An electron in a ring with a magnetic field: local-energy bounds

In effective atomic units, H = ½(−i∇ + A)² acts in the 2D continuum region 0.5 < r < 2, with ψ = 0 on both walls. The vector potential A_φ = 2r describes a uniform field B = 4. States go as e^(imφ). Bound E, the lowest level with m = 0, from both sides. Levels are counted within that sector.

Bounds, including intermediate ones, are rounded outwards (lower ones down, upper ones up). Gaps and shortfalls come from the printed numbers.

Here ½(m/r + A_φ)² = 2r². Since 2r² ≥ 0.5, and the lowest level without it is at least 2.098, E ≥ 2.598.

Put r = 0.5 + 1.5x and write the radial function as f(x). On 0 < x < 1,
  Hf = [−(4 + 12x)f″ − 12f′ + (9 + 81x + 243x² + 243x³)f]/(18 + 54x).
The boundary conditions are f(0) = 0 and f(1) = 0. If f > 0 inside, E lies between the extremes of the local energy e = Hf/f (Barta). For e to stay finite, f needs f″(0) = −3f′(0) and f″(1) = −(3/4)f′(1).

For f = a₀ + a₁x + a₂x² + a₃x³ + a₄x⁴ that means a₀ = 0, 3a₁ + 2a₂ = 0, a₀ + a₁ + a₂ + a₃ + a₄ = 0 and 3a₁ + 14a₂ + 33a₃ + 60a₄ = 0, so f = 18x − 27x² + 8x³ + x⁴ = x(1 − x)(18 − 9x − x²). Then e = (422 + 523x + 1212x² + 702x³ − 810x⁴ − 81x⁵)/(108 + 270x − 168x² − 18x³), which is least near x = 0.12 and greatest at x = 1, so 3.64 ≤ E ≤ 10.25.

Degree 5 allows:
  f = x(1 − x)(32 − 16x − 29x² + 21x³) = 32x − 48x² − 13x³ + 50x⁴ − 21x⁵,
  f′ = 32 − 96x − 39x² + 200x³ − 105x⁴,
  f″ = −96 − 78x + 600x² − 420x³,
  (18 + 54x)·Hf = 2904x + 1164x² − 4149x³ + 1809x⁴ − 10962x⁵ + 7290x⁶ + 7047x⁷ − 5103x⁸,
  e = (968 + 1356x − 27x² + 576x³ − 3078x⁴ − 648x⁵ + 1701x⁶)/(192 + 480x − 462x² − 396x³ + 378x⁴).
Expand both polynomials in x^j(1 − x)^(6 − j):
j | numerator | denominator | ratio
0 | 968 | 192 | 5.04
1 | 7164 | 1632 | 4.39
2 | 21273 | 4818 | 4.42
3 | 33388 | 6396 | 5.22
4 | 26568 | 4098 | 6.48
5 | 7404 | 1272 | 5.82
6 | 848 | 192 | 4.42
The denominators are positive, so f has no other zero and e is a weighted mean of the ratios. Rows 1 and 4, rounded outwards, prove 4.38 ≤ E ≤ 6.49. Subdivision sharpens that to 4.41 ≤ E ≤ 5.68, with e least at x = 1.

Degree 9 does better:
  f = x(1 − x)(38 − 19x − 37x² − 43x³ + 188x⁴ − 185x⁵ + 78x⁶ − 12x⁷) = 38x − 57x² − 18x³ − 6x⁴ + 231x⁵ − 373x⁶ + 263x⁷ − 90x⁸ + 12x⁹,
  f′ = 38 − 114x − 54x² − 24x³ + 1155x⁴ − 2238x⁵ + 1841x⁶ − 720x⁷ + 108x⁸,
  f″ = −114 − 108x − 72x² + 4620x³ − 11190x⁴ + 11046x⁵ − 5040x⁶ + 864x⁷,
  (18 + 54x)·Hf = 3510x + 4797x² − 12873x³ − 30669x⁴ + 100320x⁵ − 124962x⁶ + 92493x⁷ − 25677x⁸ − 33912x⁹ + 43011x¹⁰ − 18954x¹¹ + 2916x¹²,
  e = (1170 + 2769x − 1522x² − 11745x³ + 21695x⁴ − 19959x⁵ + 10872x⁶ + 2313x⁷ − 8991x⁸ + 5346x⁹ − 972x¹⁰)/(228 + 570x − 564x² − 924x³ + 354x⁴ + 2274x⁵ − 2862x⁶ + 1332x⁷ − 216x⁸).
Expand both polynomials in x^j(1 − x)^(10 − j):
j | numerator | denominator | ratio
0 | 1170 | 228 | 5.1316
1 | 14469 | 2850 | 5.0768
2 | 76049 | 14826 | 5.1294
3 | 216163 | 42444 | 5.0929
4 | 375160 | 73854 | 5.0798
5 | 422068 | 82686 | 5.1045
6 | 313481 | 61698 | 5.0809
7 | 156800 | 31020 | 5.0548
8 | 52088 | 10242 | 5.0857
9 | 10396 | 2040 | 5.0961
10 | 976 | 192 | 5.0833
Rows 7 and 0 prove 5.0548 ≤ E ≤ 5.1316. Subdivision sharpens that to 5.0794 ≤ E ≤ 5.1316, with e least near x = 0.73.

The next level in the sector is Δ ≈ 7.08 higher. Polynomials fitted to flatten e about a numerical solution's energy, checked exactly, give:
degree | lower | upper | gap/Δ | seconds
6 | 4.89 | 5.59 | 0.099 | 0.008
8 | 5.065 | 5.122 | 0.0081 | 0.01
10 | 5.0892 | 5.0952 | 8.5e-4 | 0.01
12 | 5.0915 | 5.0927 | 1.7e-4 | 0.03
15 | 5.092046 | 5.092095 | 6.9e-6 | 0.03
18 | 5.0920690 | 5.0920712 | 3.1e-7 | 0.03

At E ≈ 5.092 the eigenfunction's series begins x − 1.5x² − 0.444x³ − 0.459x⁴ + 8.23x⁵, and f/38 begins x − 1.5x² − 0.474x³ − 0.158x⁴ + 6.08x⁵. The printed f of degree 9 has ⟨r⟩ ≈ 1.144, against 1.145 for the eigenfunction (both uncertified). Its bounds are 0.0074 Δ apart, while its mean energy is only 1.1e-6 Δ above E (from unrounded values). The comparison bound falls short of the best upper bound by 0.35 Δ (potential's minimum).

The sector's lowest level of H + gr² is concave in g, with slope ⟨r²⟩. Local-energy bounds put it above 5.105838 at g = 0.01, above 5.078290 at g = −0.01 and below 5.092071 at g = 0. The two chords give 1.3767 ≤ ⟨r²⟩ ≤ 1.3781.